Ising network of seven spins with a uniform cavity mode

With Pauli matrices X, Y, Z, and no cut-off on the quanta, whose energy is the unit,
H = h + a†a + gV(a + a†), g = 0.3,
h = X₁ + X₂ + X₃ + X₄ + X₅ + X₆ + X₇ − 0.25(Z₁Z₂ + Z₂Z₃ + Z₂Z₄ + Z₂Z₅ + Z₂Z₆ + Z₂Z₇ + Z₃Z₄ + Z₅Z₆),
V = Z₁ + Z₂ + Z₃ + Z₄ + Z₅ + Z₆ + Z₇.
Enclose the lowest energy E.

Bounds are rounded outwards (lower ones down, upper ones up). Gaps come from the printed numbers.

h has the lowest level −7.139. With |A|² = A†A, dropping |a + gV|² leaves h − 0.09V² ≥ −8.759, where
V² = 7 + 2(Z₁Z₂ + Z₁Z₃ + Z₁Z₄ + Z₁Z₅ + Z₁Z₆ + Z₁Z₇ + Z₂Z₃ + Z₂Z₄ + Z₂Z₅ + Z₂Z₆ + Z₂Z₇ + Z₃Z₄ + Z₃Z₅ + Z₃Z₆ + Z₃Z₇ + Z₄Z₅ + Z₄Z₆ + Z₄Z₇ + Z₅Z₆ + Z₅Z₇ + Z₆Z₇).
The bound ignores the commutators
C = [h, V] = −2i(Y₁ + Y₂ + Y₃ + Y₄ + Y₅ + Y₆ + Y₇),
D = [V, C] = −4(X₁ + X₂ + X₃ + X₄ + X₅ + X₆ + X₇),
C†C = 28 + 8(Y₁Y₂ + Y₁Y₃ + Y₁Y₄ + Y₁Y₅ + Y₁Y₆ + Y₁Y₇ + Y₂Y₃ + Y₂Y₄ + Y₂Y₅ + Y₂Y₆ + Y₂Y₇ + Y₃Y₄ + Y₃Y₅ + Y₃Y₆ + Y₃Y₇ + Y₄Y₅ + Y₄Y₆ + Y₄Y₇ + Y₅Y₆ + Y₅Y₇ + Y₆Y₇).

Eigenstates have ⟨[H, Va]⟩ = ⟨(C − V)a − gV²⟩ = 0. Adding cg times this and its adjoint turns the square into |a + g(1 − c)V − gcC|², and leaves h − g²[(1 + c²)V² − c(1 − c)D + c²C†C]. Its lowest level, a lower bound on E for any c, is at least −8.684 at c = 0.05, −8.639 at 0.1, −8.626 at 0.15, −8.648 at 0.2 and −8.706 at 0.25 (near the best of eleven values tried, 50 ms in all). For c = 0.15 the operator is
h − 0.092025V² + 0.011475D − 0.002025C†C = −0.700875 + 0.9541(X₁ + X₂ + X₃ + X₄ + X₅ + X₆ + X₇) − 0.0162(Y₁Y₂ + Y₁Y₃ + Y₁Y₄ + Y₁Y₅ + Y₁Y₆ + Y₁Y₇ + Y₂Y₃ + Y₂Y₄ + Y₂Y₅ + Y₂Y₆ + Y₂Y₇ + Y₃Y₄ + Y₃Y₅ + Y₃Y₆ + Y₃Y₇ + Y₄Y₅ + Y₄Y₆ + Y₄Y₇ + Y₅Y₆ + Y₅Y₇ + Y₆Y₇) − 0.43405(Z₁Z₂ + Z₂Z₃ + Z₂Z₄ + Z₂Z₅ + Z₂Z₆ + Z₂Z₇ + Z₃Z₄ + Z₅Z₆) − 0.18405(Z₁Z₃ + Z₁Z₄ + Z₁Z₅ + Z₁Z₆ + Z₁Z₇ + Z₃Z₅ + Z₃Z₆ + Z₃Z₇ + Z₄Z₅ + Z₄Z₆ + Z₄Z₇ + Z₅Z₇ + Z₆Z₇).

The adiabatic bound works with the coordinate q = (a + a†)/2 instead. The zero-point energy of an oscillator of frequency κ gives a†a ≥ (1 − κ²)q² − (1 − κ)/2, and what is left can be minimized at each q. The lowest level of h + 0.6qV is concave in q, so it lies above its chords, and its slope is at most 4.2 in size. At q = 0, ±0.4, …, ±2.8 it is at least −7.139, −7.536, −8.448, −9.613, −10.921, −12.321, −13.782, −15.288. With κ = 0.1 the worst piece is −5.321 − 3.5q + 0.99q² − 0.45, at q ≈ 1.768, so E ≥ −8.865. A finer and wider grid gives −8.855 at κ = 0.1, and a coherent state at q = 1.7 gives E ≤ −8.373.

Ritz gives −7.530 with 1 quantum, −7.793 with 2, −8.168 with 4, −8.415 with 8 and −8.4347091 with 16. From below, E ≥ x if every 128×128 pivot Fₙ = h + n − x − (n + 1)g²VFₙ₊₁⁻¹V is positive, where a completed square shows Fₙ ≥ n/2 for large n. With that and Ritz at 31 quanta, E is in [−8.4347107, −8.4347106] (0.6 s). Relative to the shift from h's level (≈ 1.30) the gaps are 25% (square), 15% (commutator) and 32% (adiabatic).

uncertified means | h | V² | D | C†C
lowest level at c = 0 | −6.13 | 29.21 | 19.86 | 11.58
at c = 0.15 | −5.88 | 31.81 | 18.39 | 13.84
Ritz state, with ⟨a†a⟩ ≈ 2.8 | −5.47 | 34.36 | 16.27 | 26.10

As g varies, with the lower bounds on the left:
g | square | commutator (c) | adiabatic (κ) | E | coherent state
0.075 | −7.198 | −7.179 (0.25) | −7.189 (0.9) | [−7.165, −7.164] | −7.138
0.15 | −7.396 | −7.322 (0.25) | −7.342 (0.65) | [−7.257, −7.256] | −7.138
0.225 | −7.828 | −7.687 (0.2) | −7.757 (0.25) | [−7.514, −7.513] | −7.318
0.3 | −8.759 | −8.626 (0.15) | −8.855 (0.1) | [−8.435, −8.434] | −8.373
0.45 | −13.119 | −13.062 (0.05) | −13.459 (0.05) | [−12.979, −12.978] | −12.960
0.6 | −20.362 | −20.327 (0.03) | −20.767 (0) | [−20.274, −20.273] | −20.252